The critical coupling of a well with an algebraic tail in three dimensions

(a) A particle in three dimensions has H = p² − λv, with ħ = 1, v = y²(2 − y) and y = 1/(1 + r²). Enclose the coupling λ₁ above which it has a negative level.
(b) As in (a), with v = y²(3 − y).
(c) As in (a), with v = y²(4 − y).

Bounds are rounded outwards (lower ones down, upper ones up), and β is rounded up. Gaps and percentages come from the rounded numbers as printed.

(a) The lowest state f is radial. Here ∇²f = f″ + 2f′/r, with weight r². Below, f, g, h and both sides of the rule for −∇² carry an unwritten factor √y, which gives the zero-energy decay. Let G invert f ↦ −∇²f; here −∇² takes yⁿ to (4n + 2)[(n + 3/2)yⁿ⁺² − nyⁿ⁺¹]. Then 1/λ₁ is the top eigenvalue of the positive Birman–Schwinger operator K = Gv. The trace of K is ∫rv dr = 3/4, so λ₁ ≥ 4/3 > 1.333333.

For f > 0 and g = Kf, −∇²g = vf, so Barta's inequality and the Rayleigh quotient of g give inf f/g ≤ λ₁ ≤ ∫vfg/∫vg². Integrals use ∫yⁿ⁺¹/∫yⁿ = (2n − 1)/(2(n + 1)) with that factor squared and the weight, in units of ∫y².

With f = 1, vf = 2y² − y³ and g = (1/15)h, where h = 8 − y.
  (8 − y)(f/g − 15/8) = 15y/8 ≥ 0
  ∫vfh = 16 − 5 + 5/16 = 181/16
  ∫vh² = 128 − 48 + 45/8 − 7/32 = 2733/32
So λ₁ ≥ 15/8 = 1.875 and λ₁ ≤ 15·(181/16)/(2733/32) = 1810/911 < 1.986828.

With f = 8 − y, vf = 16y² − 10y³ + y⁴ and g = (1/105)h, where h = 428 − 66y + 3y².
  (428 − 66y + 3y²)(f/g − 157/80) = 1/20 + 981y/40 − 471y²/80 = y(981/40 − 471y/80) + 1/20 ≥ 0
  ∫vfh = 6848 − 2668 + 355 − 21 + 63/128 = 577855/128
  ∫vh² = 366368 − 148088 + 43965/2 − 13503/8 + 4347/64 − 297/256 = 61092195/256
So λ₁ ≥ 157/80 = 1.9625 and λ₁ ≤ 105·(577855/128)/(61092195/256) < 1.986335.

By the trace, K's other eigenvalues are at most 3/4 − 4072813/8089970 ≤ 0.25 = β. This f has ∫vf² = 128 − 48 + 45/8 − 7/32 = 2733/32, and Temple's inequality for K gives λ₁ ≥ (∫vfg − β∫vf²)/(∫vg² − β∫vfg) = (115571/2688 − 0.25·(2733/32))/(4072813/188160 − 0.25·(115571/2688)) > 1.986255.

So 1.986255 ≤ λ₁ ≤ 1.986335, a gap of 0.0040% of λ₁ itself. Numerically (uncertified) λ₁ ≈ 1.9863152. On the same scale the lower bounds 1.333333, 1.875000, 1.962500 and 1.986255 miss it by 33%, 5.6%, 1.2% and 0.0030%, and the upper bounds 1.986828 and 1.986335 by 0.026% and 0.0010%.

(b) The trace of K is ∫rv dr = 5/4, so λ₁ ≥ 4/5 = 0.8.

With f = 1, vf = 3y² − y³ and g = (1/15)h, where h = 13 − y.
  (13 − y)(f/g − 15/13) = 15y/13 ≥ 0
  ∫vfh = 39 − 8 + 5/16 = 501/16
  ∫vh² = 507 − 247/2 + 145/16 − 7/32 = 12555/32
So λ₁ ≥ 15/13 > 1.1538461 and λ₁ ≤ 15·(501/16)/(12555/32) = 334/279 < 1.1971327.

With f = 13 − y, vf = 39y² − 16y³ + y⁴ and g = (1/35)h, where h = 383 − 36y + y².
  (383 − 36y + y²)(f/g − 19/16) = 3/16 + 31y/4 − 19y²/16 = y(31/4 − 19y/16) + 3/16 ≥ 0
  ∫vfh = 14937 − 3766 + 2495/8 − 91/8 + 21/128 = 1468373/128
  ∫vh² = 440067 − 229417/2 + 84405/8 − 7973/16 + 1575/128 − 33/256 = 85868285/256
So λ₁ ≥ 19/16 = 1.1875 and λ₁ ≤ 35·(1468373/128)/(85868285/256) < 1.1970207.

By the trace, K's other eigenvalues are at most 5/4 − 17173657/20557222 ≤ 0.42 = β. This f has ∫vf² = 507 − 247/2 + 145/16 − 7/32 = 12555/32, and Temple's inequality for K gives λ₁ ≥ (∫vfg − β∫vf²)/(∫vg² − β∫vfg) = (1468373/4480 − 0.42·(12555/32))/(17173657/62720 − 0.42·(1468373/4480)) > 1.1970019.

So 1.1970019 ≤ λ₁ ≤ 1.1970207, a gap of 0.0016% of λ₁ itself. Numerically (uncertified) λ₁ ≈ 1.19701606. On the same scale the lower bounds 0.8000000, 1.1538461, 1.1875000 and 1.1970019 miss it by 33%, 3.6%, 0.79% and 0.0012%, and the upper bounds 1.1971327 and 1.1970207 by 0.0097% and 0.00039%.

(c) The trace of K is ∫rv dr = 7/4, so λ₁ ≥ 4/7 > 0.571428.

With f = 1, vf = 4y² − y³ and g = (1/15)h, where h = 18 − y.
  (18 − y)(f/g − 5/6) = 5y/6 ≥ 0
  ∫vfh = 72 − 11 + 5/16 = 981/16
  ∫vh² = 1296 − 234 + 25/2 − 7/32 = 34377/32
So λ₁ ≥ 5/6 > 0.833333 and λ₁ ≤ 15·(981/16)/(34377/32) = 9810/11459 < 0.856096.

By the trace, K's other eigenvalues are at most 7/4 − 11459/9810 ≤ 0.59 = β. This f has ∫vf² = 4 − 1/2 = 7/2, and Temple's inequality for K gives λ₁ ≥ (∫vfg − β∫vf²)/(∫vg² − β∫vfg) = (327/80 − 0.59·(7/2))/(11459/2400 − 0.59·(327/80)) = 48540/56711 > 0.855918.

So 0.855918 ≤ λ₁ ≤ 0.856096, a gap of 0.021% of λ₁ itself. Numerically (uncertified) λ₁ ≈ 0.8560526. On the same scale the lower bounds 0.571428, 0.833333 and 0.855918 miss it by 33%, 2.7% and 0.016%, and the upper by 0.0051%.